10 particles with the Coulomb repulsion 1/r in a periodic 2D cell

10 identical classical particles lie in a periodic cell of area 10, which is a 1 : 2 rectangle. They and their images interact by v(r) = 1/r, in a uniform neutralizing background. Enclose e₀, the least value of the energy per particle e.

Bounds, including those on the frustration, are rounded outwards (lower ones down, upper ones up). Gaps come from the printed bounds.

The edges are 2.236, 4.472, and the wave exp(2πik·x) with indices (n₁ n₂) has k² = q/20, where q = 4n₁² + n₂². Take Ewald's split v = s + w with s = erfc(√π r)/r, and let a hat denote the Fourier transform. Then e = b + ½ Σ s(r) + ½ Σ m ŵ(k). The first sum is over a particle's partners and images, averaged over particles, and the second over k ≠ 0, with m = |Σ exp(2πik·x)|²/100. The constant is b = [−ŝ(0) − w(0)]/2 = −2. Both sums are nonnegative, and a particle's own images give 9.31×10⁻⁹, so e₀ ≥ −2.0000.

A Bravais lattice fits if its reciprocal basis has integer indices with determinant ±10. The best found are:
basis | q | first three r (partners) | ½ Σ s | ½ Σ m ŵ | e, at most
(2 2) (0 5) | 20, 25 | 1 (2), 1.118 (4), 1.803 (4) | 0.02127 | 0.02127 | −1.95746
(1 4) (2 −2) | 20, 20 | 1 (4), 1.414 (4), 2 (4) | 0.024934 | 0.024934 | −1.95013
(2 1) (0 5) | 17, 25 | 0.922 (2), 1.118 (2), 1.265 (2) | 0.0284 | 0.0284 | −1.9432
(2 0) (1 5) | 16, 29 | 0.894 (2), 1.204 (4), 1.746 (4) | 0.03215 | 0.03215 | −1.9357
None of 304 numerical descents beats the first.

Following Delsarte and Yudin, move a function g(x) = Σ g_k cos(2πk·x)/10 from the first sum to the second. Both stay nonnegative if g lies below s summed over images and g_k ≥ −ŵ(k), and the bound rises by [g₀ − g(0)]/2. Linear programs find g, and Taylor bounds on boxes prove the inequality. Gaps are relative to the 0.0425 between b and the upper bound. Unused waves have g_k = 0, so their ½ Σ m ŵ is dropped, which is listed for the best trial on the same scale. The relaxed (dual) optimum can give an unused wave an impossible m ≤ −0.002, and the first with k² < 5.5 is named.
q up to | waves | lower bound | gap | dropped | violated | seconds
5 | 10 | −1.9936 | 85% | 50% | m(1 2) = −0.50 | 0.2
13 | 20 | −1.9800 | 53% | 50% | m(2 0) = −0.41 | 0.3
20 | 36 | −1.9691 | 27% | 21% | m(2 4) = −0.067 | 0.2
41 | 70 | −1.95851 | 2.5% | under 0.1% | m(3 3) = −0.042 | 0.2
65 | 104 | −1.95813 | 1.6% | under 0.1% | m(0 9) = −0.035 | 0.6
100 | 158 | −1.95811 | 1.5% | under 0.1% | m(1 10) = −0.018 | 0.8
So −1.95811 ≤ e₀ ≤ −1.95746.

Some waves of the best certificate, with m averaged over those related by symmetry (uncertified; 0 means zero within the solvers' tolerance):
indices | number | q | k | ŵ | ŵ + g_k | m, relaxed | m, trial
(0 1) | 2 | 1 | 0.224 | 2.57 | 2.61 | 0 | 0
(0 2) | 2 | 4 | 0.447 | 0.586 | 0.583 | 0 | 0
(1 0) | 2 | 4 | 0.447 | 0.586 | 0.581 | 0 | 0
(1 1) | 4 | 5 | 0.500 | 0.420 | 0.407 | 0 | 0
(1 2) | 4 | 8 | 0.632 | 0.178 | 0.155 | 0 | 0
(0 3) | 2 | 9 | 0.671 | 0.138 | 0.111 | 0 | 0
(1 3) | 4 | 13 | 0.806 | 0.0537 | 0.0291 | 0 | 0
(0 4) | 2 | 16 | 0.894 | 0.0279 | 0.0041 | 0 | 0
(2 0) | 2 | 16 | 0.894 | 0.0279 | 0.0013 | 0 | 0
(2 1) | 4 | 17 | 0.922 | 0.0226 | 0.0010 | 0 | 0
(1 4) | 4 | 20 | 1.000 | 0.0122 | 0 | 0.024 | 0
(2 2) | 4 | 20 | 1.000 | 0.0122 | 0 | 0.46 | 0.50
(0 5) | 2 | 25 | 1.118 | 0.00454 | 0 | 0.95 | 1
(2 3) | 4 | 25 | 1.118 | 0.00454 | 0 | 0.55 | 0.50
(1 5) | 4 | 29 | 1.204 | 0.00211 | 0.0019 | 0 | 0
(2 4) | 4 | 32 | 1.265 | 0.00120 | 0.00519 | 0 | 0
Over all waves, and from unrounded values, the trial's ½ Σ (ŵ + g_k) m is under 1% of the gap, and its pairs' s − g is the rest.

The infinite triangular crystal has e = −1.96052. This cell provably frustrates it, by between 0.0024 and 0.0031 per particle.